Critical couplings of the parabolic well, from Birman–Schwinger traces

In the continuum in three dimensions, H = −∇² − g v(r) (ħ = 1, mass ½), with v(r) = 1 − r² for r < 1 and v = 0 beyond. Bound states with ℓ = 0 appear at couplings g₁ < g₂ < …. Bound the first two from the sums Tₙ = Σⱼ gⱼ⁻ⁿ, then repeat for ℓ = 1 and for ℓ = 2.

Bounds are rounded outwards (lower ones down, upper ones up). Percentages come from the printed numbers.

At zero energy the radial function is f, with f″ + 2f′/r = −g v f and f(0) = 1. It joins 1/r at r = 1 when the Jost function D(g) = f(1) + f′(1) vanishes. In f = Σ(−g)ⁿfₙ, with f₀ = 1, the step from v fₙ to fₙ₊₁ turns r^p into r^(p+2)/((p + 2)(p + 3)). With D = Σ(−g)ⁿdₙ, so that dₙ₊₁ = ∫₀¹ r v fₙ dr:

v f₀ = 1 − r²
f₁ = r²/6 − r⁴/20
d₁ = 1/2 − 1/4 = 1/4 = 0.25
v f₁ = r²/6 − 13r⁴/60 + r⁶/20
f₂ = r⁴/120 − 13r⁶/2520 + r⁸/1440
d₂ = 1/24 − 13/360 + 1/160 = 17/1440 ≈ 0.01180556
v f₂ = r⁴/120 − 17r⁶/1260 + 59r⁸/10080 − r¹⁰/1440
f₃ = r⁶/5040 − 17r⁸/90720 + 59r¹⁰/1108800 − r¹²/224640
d₃ = 1/720 − 17/10080 + 59/100800 − 1/17280 = 139/604800 ≈ 0.0002298280
d₄ ≈ 2.430869×10⁻⁶, d₅ ≈ 1.613008×10⁻⁸

Decimals are shown rounded, and later steps use unrounded values. D is the determinant Π(1 − g/gⱼ) of a positive kernel, so T₁ = d₁, T₂ = d₁T₁ − 2d₂, and so on by Newton's identities:

T₂ = 1/16 − 17/720 = 7/180 ≈ 0.0388888889
T₃ = 7/720 − 17/5760 + 139/201600 = 47/6300 ≈ 0.00746031746
T₄ = 47/25200 − 119/259200 + 139/2419200 − 211919/21794572800 = 247523/170270100 ≈ 0.00145370796
T₅ ≈ 0.000283764489

Positivity means Tₙ^(−1/n) < g₁ < Tₙ₋₁/Tₙ. By Bonferroni's inequalities, the first zero of D cut off at order n is a lower bound for odd n and an upper one for even n. A validated node count gives 5.12166930 < g₁ < 5.12166931, and brackets give each printed bound's relative error, from the middle of that interval.

n | Tₙ^(−1/n) | Tₙ₋₁/Tₙ | zero at order n
1 | 4.00 (22%) | none | 4.00 (22%)
2 | 5.070 (1.0%) | 6.43 (26%) | 5.36 (4.7%)
3 | 5.1177 (0.078%) | 5.213 (1.8%) | 5.110 (0.23%)
4 | 5.12130 (0.0072%) | 5.132 (0.20%) | 5.12206 (0.0076%)
5 | 5.121632 (0.00073%) | 5.1230 (0.026%) | 5.1216603 (0.00018%)

Four traces also define a 2×2 Ritz problem, (T₁ − gT₂)(T₃ − gT₄) = (T₂ − gT₃)², or g² − (2808315/33589)g + 13513500/33589 = 0. Its roots G₁ ≈ 5.12627 and G₂ ≈ 78.482 give g₁ ≤ 5.1263, 2.2 times closer than T₃/T₄, and g₂ ≤ 78.5. Taking G₂⁻⁴ ≈ 2.64×10⁻⁸ out of T₄ raises that trace's bound from 5.121305 to g₁ ≥ 5.121329, which removes 6.6% of its error. Taking G₁⁻² ≈ 0.038054 out of T₂ gives g₂ ≥ 34.6, which is 13% below the node count's g₂ ≈ 39.661.

For ℓ = 1, the divisor is (p + 2)(p + 5) and D = f(1) + f′(1)/3:
v f₀ = 1 − r²
f₁ = r²/10 − r⁴/28
d₁ = 1/6 − 1/12 = 1/12 ≈ 0.08333333
v f₁ = r²/10 − 19r⁴/140 + r⁶/28
f₂ = r⁴/280 − 19r⁶/7560 + r⁸/2464
d₂ = 1/120 − 19/2520 + 1/672 = 23/10080 ≈ 0.002281746
v f₂ = r⁴/280 − 23r⁶/3780 + 971r⁸/332640 − r¹⁰/2464
f₃ = r⁶/15120 − 23r⁸/332640 + 971r¹⁰/43243200 − r¹²/443520
d₃ = 1/5040 − 23/90720 + 971/9979200 − 1/88704 = 617/19958400 ≈ 0.00003091430
d₄ = 21743/87178291200
T₂ = 1/144 − 23/5040 = 1/420 ≈ 0.002380952
T₃ = 1/5040 − 23/120960 + 617/6652800 = 1/9900 ≈ 0.0001010101
T₄ = 1/118800 − 23/4233600 + 617/239500800 − 21743/21794572800 = 37/8108100 ≈ 4.563338×10⁻⁶
Then g² − (6545/31)g + 128700/31 = 0, so 21.637 ≤ g₁ ≤ 21.95 and, from T₂, 57.3 ≤ g₂ ≤ 190.

For ℓ = 2, the divisor is (p + 2)(p + 7) and D = f(1) + f′(1)/5:
v f₀ = 1 − r²
f₁ = r²/14 − r⁴/36
d₁ = 1/10 − 1/20 = 1/20 = 0.05
v f₁ = r²/14 − 25r⁴/252 + r⁶/36
f₂ = r⁴/504 − 25r⁶/16632 + r⁸/3744
d₂ = 1/280 − 5/1512 + 1/1440 = 29/30240 ≈ 0.0009589947
d₃ = 857/86486400, d₄ ≈ 6.430244×10⁻⁸
T₂ = 1/400 − 29/15120 = 11/18900 ≈ 0.0005820106
T₃ = 11/378000 − 29/604800 + 857/28828800 = 7/643500 ≈ 0.00001087801
T₄ = 7/12870000 − 319/571536000 + 857/1729728000 − 476491/1852538688000 = 6947/31013482500 ≈ 2.239994×10⁻⁷
Then g² − (4081077/10091)g + 17041.81 = 0, so 45.96 ≤ g₁ ≤ 47.8 and, from T₃, 83 ≤ g₂ ≤ 357.

In these two cases node counts give g₁ ≈ 21.680 and 46.297, and g₂ ≈ 73.308 and 114.69, so g₂/g₁ goes from 7.74 to 3.38 and 2.48. Bargmann's 1/T₁ now falls short of g₁ by 45% and 57%, and T₂^(−1/2) by 5.5% and 10%. These intervals don't order the second ℓ = 0 level and the first ℓ = 2 level, which the node count puts at g ≈ 39.661 and 46.297.